The best order of 9 unequal ions in a linear harmonic trap

9 classical particles move on the x axis: 5 of kind A (charge q = 1, trap energy 0.5x²) and 4 of kind B (charge q = 4, trap energy 0.5x²). A pair at distance r adds qq′/r. Find the order in the ground state, and enclose its energy E₀.

Bounds, including the cost of other orders, are rounded outwards (lower ones down, upper ones up), and the closest rival's energy down and its slack up. Percentages come from the printed bounds.

Clusters first. Write each trap energy as kx²/2. The k total 9, so Lagrange's identity bounds the trap energy below by Σ_pairs kk′r²/18, and each pair can be minimized alone.
pair | number | energy | best r | minimum
AA | 10 | (1/18)r² + 1/r | 2.08 | 0.7211
AB | 20 | (1/18)r² + 4/r | 3.302 | 1.8171
BB | 6 | (1/18)r² + 16/r | 5.241 | 4.5789
So E₀ ≥ 71.02. The sum of a triple's three such pair energies has the minimum (certified as below) AAA 2.414 (×10), AAB 4.610 (×40), BAB 8.320 (×30), BBB 15.326 (×4). Each pair lies in 7 triples, and dividing the total by 7 gives E₀ ≥ 74.20. The 126 clusters of 4, divided by 21, give 77.70. The 126 clusters of 5, divided by 35, give 81.22.

In a fixed order each pair energy is convex in x′ − x, so it lies above its tangent at trial positions, a constant force qq′/r². The particles then decouple. With G the net force on one from the others, minimizing kx²/2 − Gx gives E ≥ E_trial − Σ (kx − G)²/(2k) for that whole order. Take BBAAAAABB at −4.7, −2.5, −1.2, −0.6, 0, 0.6, 1.2, 2.5, 4.7. For each later particle, a row gives the distance, the pair energy and the force on that particle.
B₁ | 2.2, 7.273, 3.306 | 3.5, 1.143, 0.327 | 4.1, 0.976, 0.238 | 4.7, 0.851, 0.181 | 5.3, 0.755, 0.142 | 5.9, 0.678, 0.115 | 7.2, 2.222, 0.309 | 9.4, 1.702, 0.181
B₂ | 1.3, 3.077, 2.367 | 1.9, 2.105, 1.108 | 2.5, 1.6, 0.64 | 3.1, 1.29, 0.416 | 3.7, 1.081, 0.292 | 5, 3.2, 0.64 | 7.2, 2.222, 0.309
A₃ | 0.6, 1.667, 2.778 | 1.2, 0.833, 0.694 | 1.8, 0.556, 0.309 | 2.4, 0.417, 0.174 | 3.7, 1.081, 0.292 | 5.9, 0.678, 0.115
A₄ | 0.6, 1.667, 2.778 | 1.2, 0.833, 0.694 | 1.8, 0.556, 0.309 | 3.1, 1.29, 0.416 | 5.3, 0.755, 0.142
A₅ | 0.6, 1.667, 2.778 | 1.2, 0.833, 0.694 | 2.5, 1.6, 0.64 | 4.7, 0.851, 0.181
A₆ | 0.6, 1.667, 2.778 | 1.9, 2.105, 1.108 | 4.1, 0.976, 0.238
A₇ | 1.3, 3.077, 2.367 | 3.5, 1.143, 0.327
B₈ | 2.2, 7.273, 3.306
particle | G | kx | slack
B₁ | −4.799 | −4.7 | 0.0049
B₂ | −2.466 | −2.5 | 0.00058
A₃ | −1.668 | −1.2 | 0.11
A₄ | −0.215 | −0.6 | 0.074
A₅ | 0 | 0 | 0
A₆ | 0.215 | 0.6 | 0.074
A₇ | 1.668 | 1.2 | 0.11
B₈ | 2.466 | 2.5 | 0.00058
B₉ | 4.799 | 4.7 | 0.0049
The rows' pair energies sum to 15.6 + 14.575 + 5.232 + 5.101 + 4.951 + 4.748 + 4.22 + 7.273, and the trap adds 30.140. The minimum for BBAAAAABB is therefore in [91.46, 91.84].

trial for BBAAAAABB | lower | upper | gap/E₀
equal spacing 1.2 from −4.8, matched to the equilibrium | −85 | 108 | 210%
equilibrium rounded to 0.1 | 91.46 | 91.84 | 0.41%
equilibrium rounded to 0.01 | 91.796 | 91.820 | 0.026%
equilibrium rounded to 0.001 | 91.81855 | 91.81890 | 0.00038%
Measured from the final upper bound, the cluster bounds leave 23%, 19%, 15% and 12%.

The closest rival, BABAAAABB, taken at −4.5, −2.75, −1.66, −0.54, 0.07, 0.67, 1.31, 2.59, 4.8, has the unbalanced forces −0.008, 0.002, 0.026, −0.023, 0.034, 0.002, −0.063, 0.043, −0.004, so it can't go below its energy less its slack, 94.180 − 0.005 = 94.175. Certifying all 66 orders (up to reflection) at their equilibria, in interval arithmetic, took 0.2 s. The table has the lowest 14 and the highest two.
rank | order | spacings | E, at least
1 | BBAAAAABB | 2.22, 1.28, 0.64, 0.60, 0.60, 0.64, 1.28, 2.22 | 91.81887
2 | BABAAAABB | 1.75, 1.09, 1.12, 0.61, 0.60, 0.64, 1.29, 2.21 | 94.18
3 | BAABAAABB | 1.73, 0.69, 1.01, 1.05, 0.61, 0.64, 1.29, 2.20 | 95.60
4 | BAAAAABBB | 1.73, 0.69, 0.61, 0.58, 0.60, 1.08, 1.82, 2.15 | 95.63
5 | BAAABAABB | 1.73, 0.68, 0.62, 0.99, 1.03, 0.66, 1.30, 2.19 | 96.27
6 | BAAAABABB | 1.73, 0.68, 0.61, 0.60, 1.01, 1.07, 1.33, 2.17 | 96.27
7 | BABAAABAB | 1.75, 1.08, 1.12, 0.62, 0.62, 1.12, 1.08, 1.75 | 96.64
8 | BAABAABAB | 1.73, 0.69, 1.00, 1.06, 0.63, 1.13, 1.07, 1.74 | 98.18
9 | BAAABABAB | 1.73, 0.68, 0.62, 0.98, 1.06, 1.16, 1.06, 1.74 | 99.01
10 | BAAAABBAB | 1.73, 0.68, 0.61, 0.59, 1.00, 1.65, 1.05, 1.73 | 99.28
11 | ABBAAAABB | 1.05, 1.78, 1.11, 0.61, 0.59, 0.63, 1.29, 2.20 | 99.67
12 | BAABABAAB | 1.73, 0.69, 0.99, 1.09, 1.09, 0.99, 0.69, 1.73 | 99.88
13 | ABAAAABBB | 1.10, 1.28, 0.63, 0.59, 0.60, 1.08, 1.82, 2.15 | 100.45
14 | ABABAAABB | 1.07, 1.31, 1.05, 1.04, 0.61, 0.64, 1.29, 2.19 | 100.82
65 | AABABBBAA | 0.70, 0.94, 1.13, 1.00, 1.57, 1.58, 0.92, 0.69 | 119.23
66 | AAABBBBAA | 0.70, 0.60, 0.89, 1.53, 1.57, 1.57, 0.91, 0.69 | 121.98
The first equilibrium's energy is at most 91.81888. So 91.81887 ≤ E₀ ≤ 91.81888, and the ground state is BBAAAAABB. Any inequivalent order costs at least 2.3 more, about 2.5% of E₀.